Exactly solvable pieces for the spin-1 Heisenberg model on the body-centred tetragonal lattice, J = (1/3, 1)

Spins 1 sit on the infinite body-centred tetragonal lattice (square layers, each over the squares' centres of the last). Its 3D cell has one site (A), and A(0,0,1) is A shifted by (0,0,1) cells. Each cell's six bonds form two symmetry classes:
class 1, J₁ = 1/3: A–A(0,0,1), A–A(1,−1,0) (in a layer, making sheets)
class 2, J₂ = 1: A–A(1,0,0), A–A(0,1,0), A–A(1,0,1), A–A(0,1,1) (between layers, making a connected net)
H = Σ J Sᵢ·Sⱼ counts each bond once, with ħ = 1. Bound the ground-state energy per site, e.

Decimal bounds are rounded outwards (lower ones down, upper ones up). Gaps and percentages come from the printed numbers.

Let cₖ be the mean of ⟨S·S⟩ over class k. The classes have 2 and 4 bonds per site, so e = (2/3)c₁ + 4c₂. An operator inequality on a small piece, averaged over its symmetry copies, constrains c₁ and c₂ in any state. Minimizing e under such constraints gives a lower bound. A piece's sites are numbered as listed, and a sum of spins shares its letter with its quantum number.

Single bonds allow −2 ≤ c₁, c₂ ≤ 1, so e ≥ −28/3, with the optimum c = (−2, −2).

Stars.
(a) On the eight-arm star {A, A(1,0,0), A(−1,0,0), A(0,1,0), A(0,−1,0), A(1,0,1), A(−1,0,−1), A(0,1,1), A(0,−1,−1)}, K = S₂+…+S₉ and T = S₁+K give S₁·K = (1/2)T(T+1) − (1/2)K(K+1) − 1, with minimum −9 at (K, T) = (8, 7) (next −8 at (7, 6), then −7 at (6, 5)). Its eight bonds of class 2 give 8c₂ ≥ −9, which the last optimum's −16 violates.
(b) On the twelve-arm star {A, A(1,0,0), A(−1,0,0), A(0,1,0), A(0,−1,0), A(0,0,1), A(0,0,−1), A(1,−1,0), A(−1,1,0), A(1,0,1), A(−1,0,−1), A(0,1,1), A(0,−1,−1)}, K = S₂+…+S₁₃ and T = S₁+K give S₁·K = (1/2)T(T+1) − (1/2)K(K+1) − 1, with minimum −13 at (K, T) = (12, 11) (next −12 at (11, 10), then −11 at (10, 9)). Its four class-1 and eight class-2 bonds give 4c₁ + 8c₂ ≥ −13, which the last optimum's −24 violates.
By (a) and (b), e = (1/3)(8c₂) + (1/6)(4c₁ + 8c₂) ≥ −3 − 13/6 = −31/6, now at c = (−1, −9/8).

Simplices.
(c) On the tetrahedron {A, A(1,0,0), A(0,1,0), A(0,0,−1)}, T = S₁+S₂+S₃+S₄ gives S₁·S₂ + S₁·S₃ + S₁·S₄ + S₂·S₃ + S₂·S₄ + S₃·S₄ = (1/2)T(T+1) − 4, with minimum −4 at T = 0 (next −3 at 1, then −1 at 2). Its bonds 1–4, 2–3 (class 1) and 1–2, 1–3, 2–4, 3–4 (class 2) give 2c₁ + 4c₂ ≥ −4, which the last optimum's −13/2 violates.
By (a) and (c), e = (1/3)(8c₂) + (1/3)(2c₁ + 4c₂) ≥ −3 − 4/3 = −13/3, now at c = (1/4, −9/8).

Complete multipartite pieces.
(d) On the complete bipartite graph of 2 + 4 sites {A, A(1,0,0), A(0,1,0), A(0,0,−1), A(1,−1,0), A(1,0,1)}, K = S₁+S₂, L = S₃+S₄+S₅+S₆ and T = K+L give K·L = (1/2)T(T+1) − (1/2)L(L+1) − (1/2)K(K+1), with minimum −10 at (K, L, T) = (2, 4, 2) (next −8 at (2, 3, 1)). Its bonds 1–4, 1–5, 2–3, 2–6 (class 1) and 1–3, 1–6, 2–4, 2–5 (class 2) give 4c₁ + 4c₂ ≥ −10, which the last optimum's −7/2 satisfies.
They gain nothing, as c = (1/4, −9/8) still satisfies all 5 inequalities kept for these pieces. The others aren't listed here.

Pieces with weighted inner bonds.
(e) On the four-triangle windmill {A, A(1,0,0), A(1,0,1), A(−1,0,0), A(−1,0,−1), A(0,1,0), A(0,1,1), A(0,−1,0), A(0,−1,−1)}, K = S₂+S₃, L = S₄+S₅, M = S₆+S₇, N = S₈+S₉, P = K+L+M+N and T = S₁+P give 2S₁·P + S₈·S₉ + S₆·S₇ + S₄·S₅ + S₂·S₃ = T(T+1) − P(P+1) + (1/2)N(N+1) + (1/2)M(M+1) + (1/2)L(L+1) + (1/2)K(K+1) − 10, with minimum −14 at (K, L, M, N, P, T) = (1, 1, 1, 1, 4, 3), (1, 1, 1, 2, 5, 4), (1, 1, 2, 2, 6, 5), (1, 2, 2, 2, 7, 6) and (2, 2, 2, 2, 8, 7) (next −13), up to swapping like groups of sites. Its four class-1 and eight class-2 bonds, counted with their weights, give 4c₁ + 16c₂ ≥ −14, which the last optimum's −17 violates.
By (a) and (e), e = (1/6)(8c₂) + (1/6)(4c₁ + 16c₂) ≥ −3/2 − 7/3 = −23/6, now at c = (1, −9/8).

Trial states give upper bounds.
Put A up, reversing with each step along the first or second axis. Then 0 of 2 and 4 of 4 bonds are antiparallel, so c = (1, −1) and e ≤ −10/3 < −3.3333.
On each antiparallel bond, with i up and j down, now apply exp(−2iθ SˣᵢSʸⱼ), and write s = sin θ, u = cos θ. These gates commute, and a partner of spin S shortens a site's mean spin by u^(2S). Summing 2S over a site's partners gives m = 16. With g = uᵐ⁻¹, a gated bond's ⟨S·S⟩ is multiplied by gᵢgⱼ + s(gᵢ + gⱼ), and any other's by u^(2S) for each partner that its ends don't share:
  c₁ = u¹⁶
  c₂ = −u³⁰ − 2su¹⁵
At s = 0.07, c ≈ (0.9615, −1.0639) and e ≤ −3.6146.

Each row keeps the pieces above it, except in the last column. Gaps run from the exact fractions above to the −3.6146 of the gated state, relative to its magnitude.
pieces added | inequalities kept for these pieces (the strongest for each left side) | e ≥ | gap | e ≥ from these and single bonds
single bonds | 4 | −9.3334 | 158% | −9.3334
stars | 7 | −5.1667 | 43% | −5.1667
simplices | 1 | −4.3334 | 20% | −5.3334
complete multipartite pieces | 5 | −4.3334 | 20% | −5.8334
pieces with weighted inner bonds | 73 | −3.8334 | 6.1% | −3.8334
The last column also rests on:
  8c₂ ≥ −10, from equal weights on the complete bipartite graph of 2 + 4 sites {A, A(0,0,1), A(−1,0,0), A(0,−1,0), A(1,0,1), A(0,1,1)}
  for simplices, e = (4/3)(−c₁) + (2c₁ + 4c₂) ≥ −4/3 − 4 = −16/3
  for complete multipartite pieces, e = (1/6)(4c₁ + 4c₂) + (5/12)(8c₂) ≥ −5/3 − 25/6 = −35/6
  for pieces with weighted inner bonds, e = (1/3)(−c₁) + (1/4)(4c₁ + 16c₂) ≥ −1/3 − 7/2 = −23/6
Of the inequalities kept in all rows together, 80 aren't printed above, as no bound in the table needs them.

So −3.8334 ≤ e ≤ −3.6146. The gated state leaves slack 0.4888 in (a) and 0.8236 in (e). Multiplied by 1/6 and 1/6, that is 37% and 63% of the gap of 0.2188. With e ≤ −3.6146, single bonds and the lettered inequalities force c₁ ≥ 0.343; −1.125 ≤ c₂ ≤ −0.960.

Varying J₁ alone also uses:
  4c₁ ≥ −5, from equal weights on the four-arm star {A, A(0,0,1), A(0,0,−1), A(1,−1,0), A(−1,1,0)}
  3c₁ + 8c₂ ≥ −7, from weights 1 (1–2, 1–3, 1–4, 1–5, 1–6, 2–3, 2–4, 2–5, 2–6, 3–4, 5–6) on the 6-site piece {A, A(0,0,1), A(−1,0,0), A(0,−1,0), A(1,0,1), A(0,1,1)}
  4c₁ + 7c₂ ≥ −7, from weights 1 (1–2, 1–3, 1–4, 1–5, 1–6, 2–3, 2–4, 2–5, 2–6, 3–4, 5–6) on the 6-site piece {A, A(1,0,0), A(0,1,0), A(0,0,−1), A(1,−1,0), A(1,0,1)}
  20c₁ + 38c₂ ≥ −36, from weights 6 (1–2, 3–4, 5–6) and 5 (1–3, 1–4, 1–5, 1–6, 2–3, 2–4, 2–5, 2–6) on the 6-site piece {A, A(1,0,0), A(0,1,0), A(0,0,−1), A(1,−1,0), A(1,0,1)}
  18c₁ + 40c₂ ≥ −36, from weights 6 (1–2, 3–4, 5–6) and 5 (1–3, 1–4, 1–5, 1–6, 2–3, 2–4, 2–5, 2–6) on the 6-site piece {A, A(0,0,1), A(−1,0,0), A(0,−1,0), A(1,0,1), A(0,1,1)}
The bound is then a broken line:
J₁ | optimal c | e ≥
0 to 1/2 | (1, −9/8) | −9/2 + 2J₁
1/2 to 3/4 | (0, −7/8) | −7/2
3/4 to 9/10 | (−1/3, −3/4) | −3 − (2/3)J₁
9/10 to 20/19 | (−18/29, −18/29) | −72/29 − (36/29)J₁
20/19 to 8/7 | (−7/6, −1/3) | −4/3 − (7/3)J₁
8/7 to 2 | (−5/4, −2/7) | −8/7 − (5/2)J₁